The 3pπ level of FO¹⁶⁺ at R = 2 bohr

An electron in ℝ³ has H = −½Δ − 9/r_A − 8/r_B in atomic units, with A and B fixed 2 apart. In ξ = (r_A+r_B)/2 and η = (r_B−r_A)/2, 3pπ has axial angular momentum m = 1, one node in ξ and no node in η. We enclose the 3pπ eigenvalue E.

Bounds are rounded outwards (lower ones down, upper ones up). Gaps and percentages come from the printed numbers, unless stated otherwise.

At R = 0 the level is the 3p state of charge 17, at −289/18. At large R, 3pπ becomes A's n = 3 parabolic state with n₁ = 1, n₂ = 0, at −9/2.

With E = −(1/2)p², 2r_Ar_B(H−E) splits into
X = −∂(ξ²−1)∂ + 1/(ξ²−1) + p²(ξ²−1) − 34ξ on ξ > 1 and Y = −∂(1−η²)∂ + 1/(1−η²) + p²(1−η²) − 2η on |η| < 1.
Let α be X's second eigenvalue, and β Y's lowest. Both grow with p, and they cancel at the p of 3pπ. So any p and λ with α ≥ λ ≥ −β prove E ≥ −(1/2)p², and the reverse inequalities prove the reverse.

For a lower bound take p = 3.94 and λ = −11.8, and put ν = 34/2p = 850/197 and x = 7.88(ξ−1). Expand in Laguerre functions, f = √x e^(−x/2) Σ cₖLₖ⁽¹⁾(x), whose squared norms go as the binomials C(k+1,1). X is the diagonal 15.76(k+1) − ν(ν−1) − 34, plus D†D with D = x d/dx + x/2 − 653/197, minus 3.94/(x+15.76). D†D is a sum of squares that link neighbouring k. The last term is −1/4 plus more squares, since f²x/(x+15.76) is the minimum of (f−d)² + xd²/15.76 over a second series d with coefficients dₖ. Dropping the squares that reach k ≥ 3 can only lower X + 11.8. It leaves a diagonal tail ≥ 26.2 and this form, exact in the proof and rounded here:
−20.99c₀² − 10.46c₁² + 31.58c₂² + (2.815c₀ + 2c₁)² + 2(1.815c₁ + 3c₂)² + 0.25(c₀ − d₀)² + 0.5(c₁ − d₁)² + 0.75(c₂ − d₂)² + 0.03173(d₀ − d₁)² + 0.09518(d₁ − d₂)².
Gaussian elimination, here and below on the exact form, gives the pivots 0.282 (d₀), −13.0 (c₀), 0.623 (d₁), 2.63 (c₁), 0.828 (d₂), 5.06 (c₂). Each negative one counts an eigenvalue under λ, and with one negative pivot, α ≥ −11.8.

On series Σ (2l+1)uₗPₗ⁽¹⁾(η) of associated Legendre functions, Y − 11.8 has the form Σ C(l+1,2)[(2l+1)(l²+l−13.8)uₗ² + 2(l+2)(uₗ−uₗ₊₁)² + 15.5236(l+2)(l+3)(uₗ−uₗ₊₂)²/(2l+3)]. Dropping the squares that reach l ≥ 7 leaves a tail ≥ 42.2 and this symmetric 6×6 band matrix:
l | diagonal | to l+1 | to l+2 | pivot
1 | 7.857 | −6 | −37.26 | 7.86
2 | 46.06 | −24 | −133.1 | 41.5
3 | 356.1 | −60 | −310.5 | 113
4 | 1464 | −120 | −592.7 | 576
5 | 3313 | −210 | – | 1494
6 | 8501 | – | – | 7252
With no negative pivot, β ≥ 11.8 and E ≥ −(1/2)(3.94)² ≥ −7.77.

For an upper bound keep every square, but set the coefficients with k ≥ 3 or l ≥ 7 to zero, which can only raise α and β. At p = 3.91, λ = −12 and ν = 100/23, X + 12 gives
−21.17c₀² − 11.05c₁² + 30.34c₂² + (2.848c₀ + 2c₁)² + 2(1.848c₁ + 3c₂)² + 3(0.8478c₂)² + 0.25(c₀ − d₀)² + 0.5(c₁ − d₁)² + 0.75(c₂ − d₂)² + 0.03197(d₀ − d₁)² + 0.09591(d₁ − d₂)² + 0.1918d₂²,
with pivots 0.282 (d₀), −13.0 (c₀), 0.624 (d₁), 2.35 (c₁), 1.02 (d₂), −1.26 (c₂), so α < −12. Y − 12 gives Σ C(l+1,2)[(2l+1)(l²+l−14)uₗ² + 2(l+2)(uₗ−uₗ₊₁)² + 15.2881(l+2)(l+3)(uₗ−uₗ₊₂)²/(2l+3)], which is about −38 at (u₁, u₂, u₃, u₄, u₅, u₆) = (19, 7, 3, 1, 0, 0). So β < 12 and E < −7.64.

Keeping N Laguerre and L Legendre terms, and tuning p, gives these bounds on E. The spreads are the distances between the two bounds on α, and on β, at the true p.
N | L | α spread | β spread | lower | upper | gap/(−E) | time
0 | 0 | – | – | −13.6 | none | – | 6 ms
3 | 2 | 0.04 | 12 | −11.5 | −7.3 | 55% | 8 ms
3 | 4 | 0.04 | 2 | −8.38 | −7.66 | 9.4% | 7 ms
3 | 6 | 0.04 | 0.03 | −7.711 | −7.692 | 0.25% | 8 ms
4 | 8 | 1×10⁻⁵ | 0.0002 | −7.695988 | −7.695948 | 0.00052% | 7 ms
4 | 10 | 1×10⁻⁵ | 3×10⁻⁷ | −7.6959525 | −7.6959500 | 3.2×10⁻⁵% | 8 ms
5 | 10 | 7×10⁻⁸ | 3×10⁻⁷ | −7.695950877 | −7.695950790 | 1.1×10⁻⁶% | 7 ms
The first row, with no squares, solves 8p + 17/p − 289/p² = 34.25. With long cuts but one whole group of squares omitted, the bound is −11.5 without p²(1−η²) (49% too low), −8.82 without D†D (15% too low), −7.96 without 2(1−η) (3.4% too low) and −7.708 without the differences of the dₖ (0.16% too low).

Uncertified, the eigenfunctions of X and Y for 3pπ have ⟨ξ⟩ = 1.557, ⟨ξ²⟩ = 2.624, ⟨η⟩ = 0.620 and ⟨η²⟩ = 0.489. So ⟨1/r_A⟩ = (1.557 + 0.620)/(2.624 − 0.489) = 1.02, ⟨1/r_B⟩ = (1.557 − 0.620)/(2.624 − 0.489) = 0.439. Their unrounded values give ⟨−½Δ⟩ = 4.99 and, by the virial theorem, dE/dR = 1.4.

Going through the united atom's n = 3 shell, cuts that reach a gap of 0.01% before rounding give:
level | ξ, η nodes | p | N | L | E
3sσ | 2, 0 | 3.8 | 5 | 8 | [−7.2122, −7.2120]
3pσ | 1, 1 | 4.9 | 4 | 8 | [−11.802, −11.800]
3pπ | 1, 0 | 3.9 | 4 | 7 | [−7.6965, −7.6959]
3dσ | 0, 2 | 5.5 | 3 | 11 | [−15.105, −15.104]
3dπ | 0, 1 | 5.0 | 3 | 8 | [−12.486, −12.485]
3dδ | 0, 0 | 4.1 | 3 | 7 | [−8.4482, −8.4480]
This proves 3dσ < 3dπ < 3pσ < 3dδ < 3pπ < 3sσ.